Certifying the spin gap of oxazole in the Pariser–Parr–Pople model

The molecule is C₃H₃NO, with the SMILES c1cocn1. Its five heavy atoms, numbered in that order, have one π orbital each, and the five bonds are 1–2–3–4–5 and 1–5. The Hamiltonian is H = −t Σ hᵢⱼ + Σ εᵢnᵢ + U Σ nᵢ↑nᵢ↓ + Σ Vᵢⱼ(nᵢ − zᵢ)(nⱼ − zⱼ), where hᵢⱼ = Σσ (c†ᵢσ cⱼσ + h.c.) hops along a bond. Here t = 2.4 eV and U = 11.26 eV. The site energy εᵢ is −12 eV on oxygen 3, −2 eV on nitrogen 5, and 0 elsewhere. The core charge zᵢ is 2 on atom 3, and 1 elsewhere. The geometry is idealized as flat, with bonds of 1.4 Å and regular rings. The last sum has each pair of atoms once. At r Å apart, Vᵢⱼ is Ohno's form U/√(1 + (Ur/14.4)²) rounded to 0.01 eV, which at the shortest distances gives 7.59 eV at 1.40 Å and 5.54 eV at 2.265 Å.

For six π electrons in this finite lattice model, E(S) is the lowest energy with total spin S. Which spin lies lowest, and by how much?

Bounds are rounded outwards (lower ones down, upper ones up). Gaps and percentages come from the rounded numbers.

The Hückel levels are −12.9346, −4.5567, −1.7068, 1.8543 and 3.3437 eV, so six free electrons close a shell below a gap of 3.5611 eV. Atom by atom, the frontier orbitals are (0.51, 0.66, −0.04, −0.47, −0.29) at −1.7068 eV and (0.16, −0.49, 0.21, −0.75, 0.36) at 1.8543 eV.

S | multiplets | free electrons | E(S) ≤ (numerical eigenvector)
0 | 50 | −38.40 | −25.276
1 | 45 | −34.84 | −21.820
2 | 5 | −26.93 | −16.870

The trial states suggest Δ = E(1) − E(0) ≈ 3.456 eV, but a positive lower bound on Δ needs a lower bound on E(1) above −25.276 eV. We minimize ⟨H⟩ over moments for which ⟨A†B⟩ is a positive semidefinite matrix, and verify the dual solution in interval arithmetic. The sector enters as ⟨A†Z⟩ = 0 for Z = Σnᵢ − 6 and the total Sᶻ − S and S⁺, which annihilate a multiplet's top state. Operators that lead to an impossible sector are set to annihilate the state. Rung 0 draws A and B from 1, cᵢσ, nᵢ, nᵢ↑nᵢ↓, cᵢ↑cᵢ↓ and the spins Sᵢ, and each later rung adds a family, all together with adjoints, spin-rotated images and i ↔ j.

rung | added | moments | seconds | E(0) ≥ | E(1) ≥ | Δ ≥ | Δ ≤
0 | – | 80 and 145 | 0.2 | −28.362 | −23.982 | 1.294 | 6.542
1 | nᵢ↓cᵢ↑ on the 5 atoms | 110 and 205 | 0.2 | −26.736 | −23.043 | 2.233 | 4.916
2 | c†c and cc on all 10 pairs (the D, Q and G conditions) | 260 and 595 | 1.6 | −25.306 | −21.822 | 3.454 | 3.486

Rung 0 is the first to prove Δ > 0, and the last bracket is 0.93% as wide as the expected gap. For the other spins, a certified diagonalization gives E(2) ≥ −16.871 eV. So the ground state is a singlet, and these bounds put every other spin at least 3.454 eV higher. Here the sectors are small enough for verified Cholesky factorizations of H − E. With the numerical eigenvectors they give −25.2768 ≤ E(0) ≤ −25.2767 eV and −21.8208 ≤ E(1) ≤ −21.8207 eV, so 3.4559 ≤ Δ ≤ 3.4561 eV. The differences of each rung's two lower bounds, 3.693 and 3.484 eV from rung 1 on, are only estimates. At rung 2, a rotation-invariant mixture with only ⟨S²⟩ ≥ 2 has 260 moments and gives E(1) ≥ −22.552 eV, a loss of 0.730 eV. Keeping Sᶻ = 1 but dropping the condition on S⁺ gives −21.822 eV, with no loss at these digits.

Some uncertified moments at rung 2, beside the trial states', are:

moment | S = 0, optimum | S = 0, trial | S = 1, optimum | S = 1, trial
⟨Sᶻ₁⟩ | 0.000 | 0.000 | 0.122 | 0.122
⟨Sᶻ₂⟩ | 0.000 | 0.000 | 0.376 | 0.376
⟨Sᶻ₃⟩ | 0.000 | 0.000 | 0.095 | 0.095
⟨Sᶻ₄⟩ | 0.000 | 0.000 | 0.368 | 0.368
⟨Sᶻ₅⟩ | 0.000 | 0.000 | 0.039 | 0.039
⟨h₁₂⟩ | 1.502 | 1.507 | 0.570 | 0.571
⟨h₁₅⟩ | 1.087 | 1.092 | 1.510 | 1.510
⟨h₂₃⟩ | 0.884 | 0.884 | 0.603 | 0.603
⟨h₃₄⟩ | 1.045 | 1.047 | 0.470 | 0.470
⟨h₄₅⟩ | 1.411 | 1.415 | 0.731 | 0.731
electrons per orbital at −4.5567 | 1.972 | 1.975 | 1.913 | 1.912
electrons per orbital at −1.7068 | 1.934 | 1.936 | 1.027 | 1.028
electrons per orbital at 1.8543 | 0.152 | 0.148 | 0.968 | 0.968
electrons per orbital at 3.3437 | 0.050 | 0.046 | 0.143 | 0.142